Heat-bath dynamics of the Blume–Emery–Griffiths chain

Each site of an infinite chain has a spin +, 0 or −. A configuration's weight has a factor 3 for each bond ++ or −−, 1/2 for each bond +− or −+, 1/2 for each spin 0 and 2 for each spin +. At rate 1 each site is redrawn given all the others. Bound the generator's gap Δ in equilibrium.

All bounds are rounded outwards (lower ones down, upper ones up). The percentage width comes from the printed bounds.

Minus the generator is H = Σhᵢ, with projectors hᵢ = 1 − (conditional average over site i). In each context, with a dot for that site, the odds of +:0:− are
72:2:1 in +·+
12:1:1 in +·0 0·+
6:1:3 in +·− −·+
4:1:2 in 0·0
2:1:6 in 0·− −·0
1:1:18 in −·−

Path coupling gives Δ ≥ κ if a one-site difference between two copies always heals faster, by κ, than it spreads. The difference heals at rate 1, and spreads at the total variation by which it shifts a neighbour's law. When the site beyond is +, 0, −, that is:
difference | either side | worst total
+/0 | 18/175, 2/7, 17/45 | 34/45
+/− | 9/25, 40/63, 3/5 | 80/63
0/− | 9/35, 8/21, 7/30 | 16/21
So κ = 1 − 80/63 = −17/63, which fails.

H² is H plus anticommutators, and only nearby ones can be negative. They obey {hᵢ,hⱼ} ≥ −c(hᵢ + hⱼ), with c the largest canonical correlation below 1 between the two sites, given the rest. The leading cases, one for each nonzero value:
context | joint weights | c²
+··+ | [[432,12,6], [12,1,1], [6,1,3]] | 122500x² − 11356x + 9 = 0, x = 0.0919
+··0 | [[144,12,12], [4,1,2], [2,1,6]] | 463050x² − 88837x + 135 = 0, x = 0.190
+··− | [[72,12,36], [2,1,6], [1,1,18]] | 378000x² − 74270x + 81 = 0, x = 0.195
0··0 | [[48,4,4], [4,1,2], [4,2,12]] | 21609x² − 8134x + 25 = 0, x = 0.373
0··− | [[24,4,12], [2,1,6], [2,2,36]] | 10584x² − 3829x + 9 = 0, x = 0.359
−··− | [[12,2,6], [2,1,6], [6,6,108]] | 129600x² − 41920x + 81 = 0, x = 0.322
So c ≤ 0.611: H² ≥ (1 − 2c)H has coefficient −0.222 and fails.

The transfer matrix on +, 0, − is [[12,1,1], [4,1,2], [2,1,6]]/2. From 4x³ − 38x² + 82x − 15 = 0 its top eigenvalue is 6.378, with left vector (1, 0.1002, 0.1777) and right (1, 0.4007, 0.3553). Unrounded, these give P(++) = 0.85267, P(+0) = 0.02847, P(+−) = 0.02525, P(0+) = 0.02847, P(00) = 0.00285, P(0−) = 0.00506, P(−+) = 0.02525, P(−0) = 0.00506, P(−−) = 0.02692.

Upper bounds. A test function Σₓe^(ikx)uₓ gives Δ ≤ f/S, its Dirichlet form over its variance, per site. Below, [w] is 1 where the string w occurs and 0 elsewhere. For u = spin at k = 0, f sums probability × rate × |change|² over one direction of each move that contributes: +(0→+)+ 0.0223 × 24/25 × 1; +(0→+)0 0.00223 × 6/7 × 1; +(0→+)− 0.00396 × 3/5 × 1; +(−→+)+ 0.0111 × 24/25 × 4; +(−→+)0 0.00223 × 6/7 × 4; +(−→+)− 0.0119 × 3/5 × 4; +(−→0)+ 0.0111 × 2/75 × 1; +(−→0)0 0.00223 × 1/14 × 1; +(−→0)− 0.0119 × 1/10 × 1; 0(0→+)+ 0.00223 × 6/7 × 1; 0(0→+)0 0.000224 × 4/7 × 1; 0(0→+)− 0.000397 × 2/9 × 1; 0(−→+)+ 0.00223 × 6/7 × 4; 0(−→+)0 0.000447 × 4/7 × 4; 0(−→+)− 0.00238 × 2/9 × 4; 0(−→0)+ 0.00223 × 1/14 × 1; 0(−→0)0 0.000447 × 1/7 × 1; 0(−→0)− 0.00238 × 1/9 × 1; −(0→+)+ 0.00396 × 3/5 × 1; −(0→+)0 0.000397 × 2/9 × 1; −(0→+)− 0.000703 × 1/20 × 1; −(−→+)+ 0.0119 × 3/5 × 4; −(−→+)0 0.00238 × 2/9 × 4; −(−→+)− 0.0127 × 1/20 × 4; −(−→0)+ 0.0119 × 1/10 × 1; −(−→0)0 0.00238 × 1/9 × 1; −(−→0)− 0.0127 × 1/20 × 1. S is the Fourier sum of the covariances at all distances, and both come from unrounded values. The best few distinct bounds from each length of string, with k the best multiple of π/2 or π/3 for each u:
u | mean | covariance at distance 0, 1, … | k | S | f | Δ ≤
spin | 0.849 | 0.243, 0.108, 0.0494 | 0 | 0.6406 | 0.1574 | 0.246
[+] | 0.906 | 0.0848, 0.0311, 0.0140 | 0 | 0.1987 | 0.06103 | 0.308
[−] | 0.0572 | 0.0539, 0.0236, 0.0108 | 0 | 0.141 | 0.0349 | 0.248
[+] − [0] | 0.870 | 0.186, 0.0417, 0.0177 | 0 | 0.334 | 0.156 | 0.468
[++] | 0.853 | 0.126, 0.0751, 0.0275 | 0 | 0.377 | 0.155 | 0.412
[−−] | 0.0269 | 0.0262, 0.0119, 0.00523 | 0 | 0.06933 | 0.02328 | 0.336
[+++] | 0.802 | 0.159, 0.111, 0.0664 | 0 | 0.603 | 0.295 | 0.490
[−−−] | 0.0127 | 0.0125, 0.00579, 0.00264 | 0 | 0.03363 | 0.01397 | 0.416
Optimizing u on 2, 3, 4, 5 sites (6, 18, 54, 162 parameters, 0.09 s) gives Δ ≤ 0.231, 0.221, 0.217, 0.215 at k = 0.

Lower bounds. Let εₘ be the least nonzero level of m consecutive terms with the worst fixed boundary. Terms more than 1 apart commute, so their products are ≥ 0, and ‖h‖ ≤ 1. Squaring the block and adding its translates, as Knabe did, then gives Δ ≥ (mεₘ − 1)/(m − 1), which no length below makes positive. Gosset and Mozgunov's weights j(m + 1 − j) on the terms give (35/32)(ε₅ − 1/7) at m = 5. A semidefinite program also finds a γ for which H² − γH splits into positive m-term pieces and positive distant products, so Δ ≥ γ.
m | largest matrix | εₘ ≥ | that boundary | Gosset–Mozgunov | unknowns in the program | γ | seconds
2 | 9 | 0.3890 | 0…0 | none | 27 | 0.0129 | 0.03
3 | 27 | 0.2481 | −…− | none | 324 | 0.0835 | 0.09
4 | 81 | 0.1808 | −…− | none | 3159 | 0.128 | 8
5 | 243 | 0.1558 | −…− | 0.0141 | – | not run | 0.2

So 0.128 ≤ Δ ≤ 0.215, a width of 40% of the upper bound.